A particle in a floor plan of 15 rectangles

· · A · · ·
· B C · · ·
· · D E F G
H · I J K ·
L M N · · ·
· · O · · ·

The columns are 3, 1, 3, 1, 2 and 2 wide, and the rows, from the top, 2, 4, 3, 3, 3 and 3 high. Bound the lowest eigenvalue λ of the continuum −∇² in the lettered region, with ψ = 0 on its walls. How is the kinetic energy shared between the directions?

Bounds, including the ranges in percent, are rounded outwards (lower ones down, upper ones up). Gaps and those ranges come from the printed bounds.

Enlarging the region lowers λ, so the enclosing 12×18 box gives λ ≥ π²(1/144 + 1/324) ≥ 0.09900. Rounding it into a disc of the same area 103 also lowers it (Faber–Krahn), so λ ≥ 2.4048²π/103 ≥ 0.1763. Along a wall-to-wall chord of length ℓ, the kinetic energy is at least π²/ℓ² per unit probability. Summed over the axis-parallel chords through a point, 1/ℓ² is 1/324 + 1/64 = 97/5184 in D; 1/324 + 1/49 = 373/15876 in N; 1/324 + 1/36 = 5/162 in I; 1/64 + 1/36 = 25/576 in E and F; 1/49 + 1/36 = 85/1764 in L; 1/36 + 1/36 = 1/18 in J and K; and no less in A, B, C, G, H, M and O. So λ ≥ 97π²/5184 ≥ 0.1846.

The inscribed 6×6 rectangle DEFIJK gives λ ≤ π²/18 ≤ 0.5484. A better trial state mixes the normalized ground states of three rectangles, each extended by zero: u₁ on DEFIJK (6×6, level 0.5484), u₂ on ACDINO (3×18, level 1.128) and u₃ on DEFG (8×3, level 1.251). Where they overlap, (∫uᵢuⱼ, ∫∇uᵢ·∇uⱼ) is (0.429, 0.131) for u₁u₂; (0.534, 0.230) for u₁u₃; (0.209, 0.0387) for u₂u₃. These are rounded to the safe side, and ψ = 10u₁ + 2u₂ + u₃ has ∫ψ² ≥ 133.676 and ∫|∇ψ|² ≤ 70.5978, so λ ≤ 0.5282.

Hersch's method gives each shared edge its own number p, and adds p∫ψ² over that edge to the energy on one side and −p∫ψ² on the other, which changes nothing in total. Each rectangle then separates into intervals with these Robin coefficients at their ends (∞ at walls), and λ is at least the lowest rectangle's level. The table gives each interval's two coefficients and its ground state, with rounded constants and coordinates measured within the rectangle, and adds up the exact levels, each rounded down.

rectangle | x ends: ground state | y ends: ground state | level ≥
A | (∞, ∞): sin(πx/3) | (−0.88, ∞): sinh(0.815(2−y)) | 1.096 − 0.665 = 0.431
B | (∞, −1.06): sinh(0.427x) | (∞, ∞): sin(πy/4) | −0.183 + 0.616 = 0.433
C | (1.06, ∞): sin(0.826(3−x)) | (−0.5, 0.88): sinh(0.495(4−y) + 0.64) | 0.683 − 0.245 = 0.438
D | (∞, 0.08): sin(0.570x) | (0, 0.5): cos(0.329y) | 0.324 + 0.108 = 0.432
E | (−0.08, 0.25): cos(0.377x + 0.21) | (0.02, ∞): sin(0.536(3−y)) | 0.141 + 0.287 = 0.428
F | (−0.25, 0.88): sin(0.258(2−x) + 0.29) | (0.16, ∞): sin(0.609(3−y)) | 0.066 + 0.371 = 0.437
G | (−0.88, ∞): sinh(0.815(2−x)) | (∞, ∞): sin(πy/3) | −0.665 + 1.096 = 0.431
H | (∞, ∞): sin(πx/3) | (−0.82, ∞): sinh(0.807(3−y)) | 1.096 − 0.652 = 0.444
I | (∞, 0.09): sin(0.575x) | (0.44, 0): cos(0.316(3−y)) | 0.330 + 0.099 = 0.429
J | (−0.09, 0.3): cos(0.413x + 0.21) | (∞, −0.02): sin(0.511y) | 0.170 + 0.260 = 0.430
K | (−0.3, ∞): sin(0.526(2−x)) | (∞, −0.16): sin(0.395y) | 0.277 + 0.156 = 0.433
L | (∞, −0.51): sinh(0.443x) | (∞, 0.82): sin(0.791y) | −0.197 + 0.626 = 0.429
M | (0.51, −0.74): cosh(0.810x + 0.74) | (∞, ∞): sin(πy/3) | −0.656 + 1.096 = 0.440
N | (0.74, ∞): sin(0.777(3−x)) | (0.82, −0.44): sinh(0.417y + 0.56) | 0.604 − 0.175 = 0.429
O | (∞, ∞): sin(πx/3) | (∞, −0.82): sinh(0.807y) | 1.096 − 0.652 = 0.444

Hence λ ≥ 0.428, set by E. Subdividing tightens this. Each row below uses the optimal p on its grid for the lower bound, and Rayleigh–Ritz with piecewise biquadratic functions for the upper one. Graded parts grow as 1:3:5:… from both ends.

parts per side | numbers p | functions | lower | upper | gap/upper | time
1 | 16 | 33 | 0.432 | 0.488 | 11% | 9 ms
2 equal | 92 | 185 | 0.453 | 0.481 | 5.8% | 20 ms
4 equal | 424 | 849 | 0.465 | 0.478 | 2.7% | 50 ms
8 equal | 1808 | 3617 | 0.4715 | 0.4769 | 1.1% | 0.2 s
8 graded | 1808 | 3617 | 0.4737 | 0.4764 | 0.57% | 0.3 s
16 graded | 7456 | 14913 | 0.47554 | 0.47628 | 0.16% | 0.8 s

The certificate's 0.428 closes 83% of the gap between the chords' 0.1846 and the upper bound 0.47628.

Let T be the ground state's kinetic energy along the x axis. Multiplying that term by t is the same as dividing lengths along the axis by √t, and the new level is at most 0.47628 + (t − 1)T.

t | lower | upper | hence
0.25 | 0.21743 | 0.21834 | T ≤ 0.346
0.64 | 0.3720 | 0.3733 | T ≤ 0.290
0.81 | 0.4227 | 0.4240 | T ≤ 0.282
1.21 | 0.5297 | 0.5311 | T ≥ 0.254
1.44 | 0.5871 | 0.5886 | T ≥ 0.251
4 | 1.1499 | 1.1523 | T ≥ 0.224

With 0.47554 ≤ λ ≤ 0.47628, T is 53% to 60% of λ along x (the best trial state has 56.2%).